Ground state of a quantum graph with one independent loop and five Dirichlet ends

The wires are AB, CF, EH, FG, FI, GJ, BO, EO of length 1; AC, AD, DE, GI, IK, BO, CO, DO of length 2. On each, the Hamiltonian is −d²/dx². At an end marked O, ψ = 0. At the vertices A to K, ψ is continuous and its outgoing slopes add up to zero. Bound the lowest level λ₁.

Bounds are rounded outwards (lower ones down, upper ones up), and the tabulated energies are rounded up. Gaps come from the printed bounds.

The total length is 24, and cutting CF, EH, GJ or IK would isolate a part from O, so rearrangement onto an interval with one free end gives λ₁ ≥ π²/2304 ≥ 0.00428.

The torsion function w solves −w″ = 1. Its vertex values, named after the vertices, obey Σ(own − neighbour's)/ℓ = Σℓ/2, summed over a vertex's wires, of lengths ℓ:

4A − 2B − C − D = 5
−2A + 5B = 4
−A + 4C − 2F = 5
−A + 3D − E = 6
−D + 5E − 2H = 4
−2C + 6F − 2G − 2I = 3
−2F + 5G − I − 2J = 4
−2E + 2H = 1
−2F − G + 4I − K = 5
−2G + 2J = 1
−I + K = 2

So (A, B, C, D, E, F, G, H, I, J, K) = (3116, 1544, 5278, 2238, 1366, 8068, 9091, 1552, 9277, 9277, 10021)/372.

wire | ℓ | w, with x from the first end | maximum | ∫w | ∫w²
AB | 1 | 779/93 − 231x/62 − x²/2 | 8.376 at A | 6.35 | 41.8
AC | 2 | 779/93 + 1453x/372 − x²/2 | 14.19 at C | 23.23 | 275.5
AD | 2 | 779/93 − 67x/372 − x²/2 | 8.376 at A | 15.06 | 114.4
CF | 1 | 2639/186 + 8x − x²/2 | 21.69 at F | 18.02 | 329.5
DE | 2 | 373/62 − 16x/93 − x²/2 | 6.016 at D | 321/31 | 54.6
EH | 1 | 683/186 + x − x²/2 | 4.172 at H | 4.01 | 16.1
FG | 1 | 2017/93 + 13x/4 − x²/2 | 24.44 at G | 23.15 | 536.4
FI | 1 | 2017/93 + 15x/4 − x²/2 | 24.94 at I | 23.40 | 548.3
GI | 2 | 9091/372 + 5x/4 − x²/2 | 25.22 at x = 5/4 | 50.04 | 1252.2
GJ | 1 | 9091/372 + x − x²/2 | 24.94 at J | 24.77 | 613.6
IK | 2 | 9277/372 + 2x − x²/2 | 26.938 at K | 52.54 | 1381.1
BO | 1 | 386/93 − 679x/186 − x²/2 | 4.151 at B | 2.16 | 6.1
BO | 2 | 386/93 − 100x/93 − x²/2 | 4.151 at B | 4.82 | 14.5
CO | 2 | 2639/186 − 2267x/372 − x²/2 | 14.19 at C | 14.85 | 143.9
DO | 2 | 373/62 − 249x/124 − x²/2 | 6.016 at D | 6.68 | 28.4
EO | 1 | 683/186 − 295x/93 − x²/2 | 3.672 at E | 1.92 | 4.8

For a positive function, the least value of −w″/w is a lower bound (Barta), so λ₁ ≥ 1/max w ≥ 0.03712. As a trial state, w gives λ₁ ≤ ∫w/∫w² ≈ 281.35/5361.2, at most 0.05248.

A bound on λ₂ comes from the trace of the Green function. Between vertices it is the inverse R of the conductance matrix, and 372R has the lower triangle

A: 320
B: 128 200
C: 160 64 452
D: 120 48 60 324
E: 40 16 20 108 284
F: 160 64 452 60 20 824
G: 160 64 452 60 20 824 1103
H: 40 16 20 108 284 20 20 656
I: 160 64 452 60 20 824 917 20 1103
J: 160 64 452 60 20 824 1103 20 917 1475
K: 160 64 452 60 20 824 917 20 1103 917 1847

Setting ψ = 0 at all vertices lowers no level, and reduces Σ1/λₙ by T = Σℓ(Rᵤᵤ + Rᵤᵥ + Rᵥᵥ)/3 = (648 + 1864 + 1528 + 1728 + 1432 + 1224 + 2751 + 2751 + 6246 + 3681 + 8106 + 200 + 400 + 904 + 648 + 284)/1116 = 11465/372. It leaves the lowest levels π²/4 and π²/4. So 1/λ₁ ≤ T + 4/π², or λ₁ ≥ 0.03202, and 1/λ₂ ≤ T + 8/π² − 1/0.05248, or λ₂ ≥ 0.0795.

The energy of w is 281.35/5361.2 ≈ 0.05248, and its variance is 24/5361.2 − 0.05248² ≈ 0.0017225. Temple's bound is 0.05248 − 0.0017225/(0.0795 − 0.05248), which leaves nothing. Each further step solves −v″ = w and replaces w by v. The table gives its energy and variance, and Temple's bound both with λ₂ ≥ 0.0795 and with λ₂ ≥ 0.276, which an exact count of levels proves.

step | upper | variance | lower, with 0.0795 | with 0.276 | smaller gap/upper | time so far
1 | 0.05248 | 0.001723 | no bound | 0.04477 | 15% | <1 ms
2 | 0.047459 | 3.41×10⁻⁵ | 0.04639 | 0.04730 | 0.34% | 2 ms
3 | 0.04731451 | 9.94×10⁻⁷ | 0.0472836 | 0.0473101 | 0.0093% | 5 ms
4 | 0.047310295 | 2.92×10⁻⁸ | 0.04730938 | 0.04731016 | 0.00029% | 7 ms